An electron on a dipole of charges ±1 at a separation of 4 in a magnetic field of 2: finding a lower bound with a short, complete proof

An electron moves around two fixed point charges on the z axis: A, of charge 1, at z = −2, and B, of charge −1, at z = 2. Its distances are a from A, b from B and ρ from the axis. A magnetic field of strength 2 is parallel to z. In the symmetric gauge, and with spin left out, it adds 2²/8 times the squared distance from the axis. E is the lowest level with angular momentum 0 about the z axis. In atomic units, without the constant Coulomb energy between A and B,
  H = −∇²/2 + V, with V = −1/a + 1/b + ρ²/2.
A large variational calculation gives a computed E, which guides the searches but is not used in the proofs. The task is to prove a lower bound without a basis set, and to find an upper bound.

Use the prolate spheroidal coordinates λ = (a + b)/4 and μ = (a − b)/4, and let p = λ² − μ², so that λ ≥ 1, −1 ≤ μ ≤ 1 and V = 2(1 − μ²)(λ² − 1) + μ/p. The lowest state is unique and has no nodes, so it is a function of λ and μ. With Δ = ∇²,
  |∇λ|² = (λ² − 1)/(4p), |∇μ|² = (1 − μ²)/(4p), ∇λ·∇μ = 0, Δλ = λ/(2p), Δμ = −μ/(2p).

The local energy of φ = exp(−S) is
  W = Hφ/φ = V + ΔS/2 − |∇S|²/2.
For any state ψ of this form, integration by parts gives ⟨ψ|H − W|ψ⟩ = ∫|∇ψ − ψ∇φ/φ|²/2 ≥ 0, so E ≥ inf W (Barta's inequality). Here S must be finite inside the region. It may have cusps, but no kink across a surface, which would add a delta function to W. To be checked by hand, the proof must be short, so allow at most 30 terms in the numerator of W minus a constant, as one fraction in λ and μ. Limits are for ε → 0⁺. Proved bounds are rounded outwards, the window comes from the printed bounds, and its percentage is rounded up.

A beam search adds simple terms to S one at a time, within that limit, with constants sized from the variational calculation. At each step it keeps up to three forms of S, judged by their gap to the computed E and the length of the numerator, and in all it tries about 220. The steps below retrace the start of the winning form, and show in hindsight that all but the last fall short of the final bound. Each new term is compared with others that are picked afterwards, from those that do clearly worse, or from the best few of those that are too long for the search.

Start with S = αλ + βμ, for which
  W = −α²(λ² − 1)/(8p) − β²(1 − μ²)/(8p) + 2(1 − μ²)(λ² − 1) + αλ/(4p) + (4 − β)μ/(4p).
A search over simple configurations finds a few that bound inf W from above.
  At λ = 1, μ = ε − 1 (at A), εW tends to C₁ = α/8 + β/8 − 1/2, which must not be negative.
  At λ = 1/ε + 1, μ = 1 (far away, on the axis, on the side of B), W tends to W₁ = −α²/8.
  At λ = 1, μ = 0 (between A and B, in the midplane), W is W₂ = α/4 − β²/8.
So inf W ≤ W₁/2 + W₂/2 + 3C₁/2 = −α²/16 − β²/16 + 5α/16 + 3β/16 − 3/4 = −7/32 − (2α − 5)²/64 − (2β − 3)²/64. Whatever the coefficients, that is at most −0.21.

Some candidates for a term γf, with all the coefficients optimized (computed):
  f | terms in the numerator | best γ | inf W
  ln(1 + λ + μ) | 31 | 0.55 | −0.29
  λ²(1 − μ²) | 15 | 1.0 | −0.03
  ln(λ) | 11 | 0.80 | −0.25
  μ³/λ | 19 | no gain (meaning under about 1% of what is left to gain)
Another candidate within the limit, λ(1 − μ²)(λ² − 1)/(1 + λ), does better at this step. But the winning form has f = λ²(1 − μ²), for which Δf = −(1 − 2λ² − μ²)/(2p), so that S = αλ + βμ + γλ²(1 − μ²).
The winning form has two more terms, λμ² and ln(λ), which raise inf W to about 0.165 (computed). But no short proof is found beyond this step, so stop here.
This step's optimum has α ≈ 2.07, β ≈ 0.283 and γ ≈ 1.01. To leave room to round the coefficients, aim for E ≥ −0.06. The best bound proved along the way is E ≥ 0.16, with S = 17λ/40 + 97μ/40 + 19λ²(1 − μ²)/10 + 41λμ²/20 − 3 ln(λ)/5, but its proof is not short enough to check by hand.

Round the coefficients to fractions one at a time, optimizing the rest again. Repeat with larger denominators, and keep the shortest proof found. With S = 2λ + μ/3 + λ²(1 − μ²),
  ∂S/∂λ = 2 + 2λ(1 − μ²)
  ∂S/∂μ = 1/3 − 2λ²μ
  ΔS = −(3 − 6λ + μ − 6λ² − 3μ²)/(6p)
Multiply W + 0.06 by D = 1800(λ² − μ²), which is positive, one part at a time:
  D(V + 0.06) = 1800μ − 3492λ² + 3492μ² + 3600λ⁴ − 3600μ⁴ − 3600λ⁴μ² + 3600λ²μ⁴
  DΔS/2 = −450 + 900λ − 150μ + 900λ² + 450μ²
  D|∇S|²/2 = 900(1 + λ − λμ²)²(λ² − 1) + 25(1 − 6λ²μ)²(1 − μ²)
    = −875 − 1800λ − 25μ² + 1800λ³ − 300λ²μ + 1800λμ² + 900λ⁴ + 1800λ²μ² − 1800λ³μ² + 300λ²μ³ − 900λ⁴μ² − 900λ²μ⁴
  N = D(W + 0.06) = 425 + 2700λ + 1650μ − 2592λ² + 3967μ² − 1800λ³ + 300λ²μ − 1800λμ² + 2700λ⁴ − 1800λ²μ² − 3600μ⁴ + 1800λ³μ² − 300λ²μ³ − 2700λ⁴μ² + 4500λ²μ⁴
Put λ = 1 + w and μ = 2v − 1, with 0 ≤ v ≤ 1 and w ≥ 0. Then
  N = 150 − 2968v + 1116w + 23068v² − 31200vw + 108w² − 31200v³ + 180000v²w + 13200vw² + 14400v⁴ − 292800v³w + 61200v²w² + 36000vw³ + 144000v⁴w − 146400v³w² − 36000v²w³ + 10800vw⁴ + 72000v⁴w² − 10800v²w⁴
    = 10(1 − 11v)²(1 − v)²(14 + 113w) + 2v(1 − 7w)²(1 − v)(1187 + 2380w)/7 + v(1 − v)(5827 + 3067v)(w − v)² + 10(1 − w)² + 40vw³(1 − v)(270w + 67v³) + (1 − v)²(6w + 100v² + 98w² + 471vw² + 71902v²w² + 2680vw³ + 2680v²w³ + 2680v³w³) + 370v/7 + 470v²/7 + 133v³ + 120v⁴ + 3067v⁵ + 1136v⁴w + 98v⁴w²
In the final forms, every term is a product of squares and of factors that are nonnegative in the allowed ranges, so W ≥ −0.06 everywhere, and E ≥ −0.06.

For an upper bound, try ψ = P exp(−S), with S = αλ and P a polynomial. With the parameters optimized (computed), a constant polynomial gives 1.160. Add up to three more terms, one at a time, for as long as each closes at least 5% of the gap to the computed E and leaves the working short.
For the first of them, 11 candidates are tried. The best, and a few of those that do clearly worse, would give:
  λ²: 1.146
  λμ²: 1.160
  λ²μ²: 1.155
  μ: 0.625
  λμ: 0.611
Keep λμ.
The other 10 are tried for the next term, and are listed in the same way:
  λ²: 0.611
  λ: 0.611
  λ²μ²: 0.382
Keep λ²μ².
The other nine are tried for the next term, and are listed in the same way:
  λμ²: 0.382
  μ⁴: 0.381
  μ³: 0.344
Keep μ³.

Take S = 13λ/3 and P = 1 − 3λμ + 4λ²μ² − 3μ³. By the variational principle E ≤ ⟨WP² + |∇P|²/2⟩/⟨P²⟩, where ⟨X⟩ is the mean of X with weight exp(−2S). Here
  W = V + ΔS/2 − |∇S|²/2 = 169/(72p) − 2 + 13λ/(12p) + μ/p − 169λ²/(72p) + 2λ² + 2μ² − 2λ²μ²
  P² = 1 − 6λμ − 6μ³ + 17λ²μ² + 18λμ⁴ − 24λ³μ³ + 9μ⁶ − 24λ²μ⁵ + 16λ⁴μ⁴
  |∇P|²/2 = (9λ² − 9μ² + 54λμ² − 48λ³μ + 48λμ³ + 81μ⁴ − 144λ²μ³ − 54λμ⁴ + 64λ⁴μ² − 64λ²μ⁴ − 81μ⁶ + 144λ²μ⁵)/(8p)
The volume element is proportional to λ² − μ², with μ from −1 to 1 and λ from 1 to ∞. Every integrand is then a polynomial times exp(−kλ), and the integrals Aₙ of λⁿ exp(−kλ) obey Aₙ = A₀ + nAₙ₋₁/k.
With the exact means, ⟨P²⟩ ≈ 13.77 and ⟨WP² + |∇P|²/2⟩ ≈ 4.754, which proves E ≤ 0.346.

Together, −0.06 ≤ E ≤ 0.346, a window of 0.406. The continuum starts at 1, so the state is bound, and the window is at most 63% of its binding energy.